Bounds on the magnetization curve of the mixed-spin (1/2, 1) Heisenberg antiferromagnet on a modulated checkerboard lattice, J = (1/4, 1/4, 2/3, 1)

Spins 1/2 (A sites) and 1 (B sites) sit on an infinite checkerboard lattice with a periodic pattern of couplings. Its 2D cell has four sites (A1, A2, B1, B2), and B1(1,0) is B1 shifted by (1,0) cells. Each cell's twelve bonds form four symmetry classes:
class 1, J₁ = 1/4: A1–B1, A1–B1(1,0), A2–B2, A2–B2(1,0) (making chains)
class 2, J₂ = 1/4: A1–A2, A1–A2(0,1) (making chains)
class 3, J₃ = 2/3: A1–B2, A1–B2(1,1), A2–B1, A2–B1(1,−1) (making chains)
class 4, J₄ = 1: B1–B2, B1–B2(0,1) (making chains)
H = Σ J Sᵢ·Sⱼ − h Σ Sᶻᵢ counts each bond once, with ħ = 1. Bound the ground-state energy per site e at every h ≥ 0, and the field h* at which all spins become polarized.

Decimal bounds and ranges are rounded outwards (lower ends down, upper ends up). Gaps and the trial energy's size come from the rounded bounds.

Let c₁, c₂, c₃, c₄ be the mean of ⟨S·S⟩ over each class, and m that of ⟨Sᶻ⟩, which by site letter is m = (1/2)m(A) + (1/2)m(B). Then e = (1/4)c₁ + (1/8)c₂ + (2/3)c₃ + (1/2)c₄ − hm. A piece with total spin T has Tᶻ ≤ T, so any rising line under its levels, plotted against T, is an operator inequality in Tᶻ. Averaged over the piece's symmetry copies, it holds for these means in any state. S₁, S₂, … are a piece's spins as listed, and a sum of spins shares its letter with its quantum number.

The bond A1–B1 has levels −1, 1/2 at T = 1/2, 3/2, so c₁ ≥ max[−1, (3/2)m(A) + (3/2)m(B) − 7/4].
The bond A1–A2 has levels −3/4, 1/4 at T = 0, 1, so c₂ ≥ max[−3/4, 2m(A) − 3/4].
The bond A1–B2 likewise gives c₃ ≥ max[−1, (3/2)m(A) + (3/2)m(B) − 7/4].
The bond B1–B2 has levels −2, −1, 1 at T = 0, 1, 2, so c₄ ≥ max[−2, 2m(B) − 2, 4m(B) − 3].
(a) On the tetrahedron {A1, A2, B1, B2}, T = S₁+S₂+S₃+S₄ gives S₁·S₂ + S₁·S₃ + S₁·S₄ + S₂·S₃ + S₂·S₄ + S₃·S₄ = (1/2)T(T+1) − 11/4. Its lowest level for each T is −11/4, −7/4, 1/4, 13/4 at T = 0, 1, 2, 3, and Tᶻ averages to 2m(A) + 2m(B). So
  2c₁ + c₂ + 2c₃ + c₄ ≥ max[−11/4, 2m(A) + 2m(B) − 11/4, 4m(A) + 4m(B) − 15/4, 6m(A) + 6m(B) − 23/4].
(b) On the four-arm star {B1, A2, A2(−1,1), B2, B2(0,1)}, K = S₂+S₃+S₄+S₅ and T = S₁+K give S₁·K = (1/2)T(T+1) − (1/2)K(K+1) − 1. Its lowest level for each T is −2, −3, −4, −1, 3 at T = 0, 1, 2, 3, 4, and Tᶻ averages to 2m(A) + 3m(B). So
  2c₃ + 2c₄ ≥ max[−4, 6m(A) + 9m(B) − 10, 8m(A) + 12m(B) − 13].
(c) On the triangle {A1, A2, B1}, K = S₂+S₃ and T = S₁+K give −3S₁·K + S₂·S₃ = −(3/2)T(T+1) + 2K(K+1) − 1/4. Its lowest level for each T is 5/4, −7/4, −7/4 at T = 0, 1, 2, and Tᶻ averages to 2m(A) + m(B). So
  −3c₁ − 3c₂ + c₃ ≥ −7/4.

Minimizing e under these, with c₁ ≤ 1/2, c₂ ≤ 1/4, c₃ ≤ 1/2, c₄ ≤ 1, |m(A)| ≤ 1/2 and |m(B)| ≤ 1, gives a broken line:
h | optimal c₁, c₂, c₃, c₄ | optimal m(A), m(B) | e ≥
0 to 1/2 | 1/2, −3/4, −1, −1 | −1/2, 1/2 | −109/96
1/2 to 5/8 | 1/2, −1/4, −1, −1 | −1/4, 1/2 | −103/96 − (1/8)h
5/8 to 5/4 | 1/2, −1/8, −5/8, −11/8 | 3/16, 5/16 | −191/192 − (1/4)h
5/4 to 7/4 | 1/2, −1/16, −7/16, −25/16 | 11/32, 7/32 | −367/384 − (9/32)h
7/4 to 25/8 | 3/11, 1/4, −2/11, −20/11 | 1/2, 1/11 | −983/1056 − (13/44)h
25/8 to 41/8 | 3/8, 1/4, 1/8, −1 | 1/2, 1/2 | −7/24 − (1/2)h
above 41/8 | 1/2, 1/4, 1/2, 1 | 1/2, 1 | 95/96 − (3/4)h
As e is concave in h, and its slope is at least −3/4, only the corners need proof, each by a positive combination of the inequalities. For example:
  h = 0: e = (1/24)c₃ + (1/8)(2c₁ + c₂ + 2c₃ + c₄) + (3/8)(c₃ + c₄) ≥ −1/24 − 11/32 − 3/4 = −109/96
  h = 5/4: e = (1/32)(−c₁) + (5/32)(2c₁ + c₂ + 2c₃ + c₄ − 4m(A) − 4m(B)) + (11/32)(c₃ + c₄) + (1/96)(−3c₁ − 3c₂ + c₃) ≥ −1/64 − 75/128 − 11/16 − 7/384 = −251/192
  h = 41/8: e = (9/16)(−m(A)) + (5/32)(c₂ − 2m(A)) + (7/32)(c₄ − 4m(B)) + (9/32)(2c₁ + c₂ + 2c₃ + c₄ − 6m(A) − 6m(B)) + (5/48)(−3c₁ − 3c₂ + c₃) ≥ −9/32 − 15/128 − 21/32 − 207/128 − 35/192 = −137/48

Trial states give upper bounds. In the cone state the spins have azimuth 0° at A1, 180° at A2, 0° at B1, 180° at B2 in every cell, and one polar angle θ. So e ≤ −(71/96) sin²θ + (95/96) cos²θ − (3/4)h cos θ, which is least at cos θ = (18/83)h, up to 1.
State 1 has A1 and B1 down and the rest up: c₁ = 1/2, c₂ = −1/4, c₃ = −1/2, c₄ = −1 and m = 0, so e ≤ −71/96.
State 2 has all spins up: c₁ = 1/2, c₂ = 1/4, c₃ = 1/2, c₄ = 1 and m = 3/4, so e ≤ 95/96 − (3/4)h.

The pieces are added one at a time below. Gaps are relative to 0.739, the size of the trial energy at h = 0. The last column is what the inequalities allow once e is at most the trial energy, before that is rounded.
h | e ≥ from bonds | with (a) | with (b) | with (c) | e ≤ | gap | m over its saturated value
0 | −2.011 | −1.511 | −1.136 | −1.136 | −0.739 (state 1) | 54% | ≤ 0.48
1 | −2.136 | −1.511 | −1.261 | −1.245 | −0.820 (cone) | 58% | ≤ 0.65
2 | −2.386 | −1.678 | −1.566 | −1.522 | −1.064 (cone) | 62% | ≤ 0.77
3 | −2.636 | −1.928 | −1.900 | −1.818 | −1.471 (cone) | 47% | 0.17 to 0.87
4 | −2.886 | −2.344 | −2.344 | −2.292 | −2.040 (cone) | 34% | 0.35 to 0.97
5 | −3.198 | −2.844 | −2.844 | −2.792 | −2.760 (state 2) | 4.3% | 0.64 to 1.00

Above h = 41/8 the lower bound equals the polarized state's energy, so h* ≤ 41/8. The cone is lower than that state up to h = 83/18. Small tilts εu, with u = 1, −1, 3, −3 on A1, A2, B1, B2, do better. As Σ(uᵢ − uⱼ)² is 16, 8, 64 and 72 by class, they change a cell's energy by ε²/2 times hΣSᵢuᵢ² − ΣJSᵢSⱼ(uᵢ − uⱼ)² = 19h − 575/6, which is negative for h < 575/114. So 5.043 ≤ h* ≤ 5.125.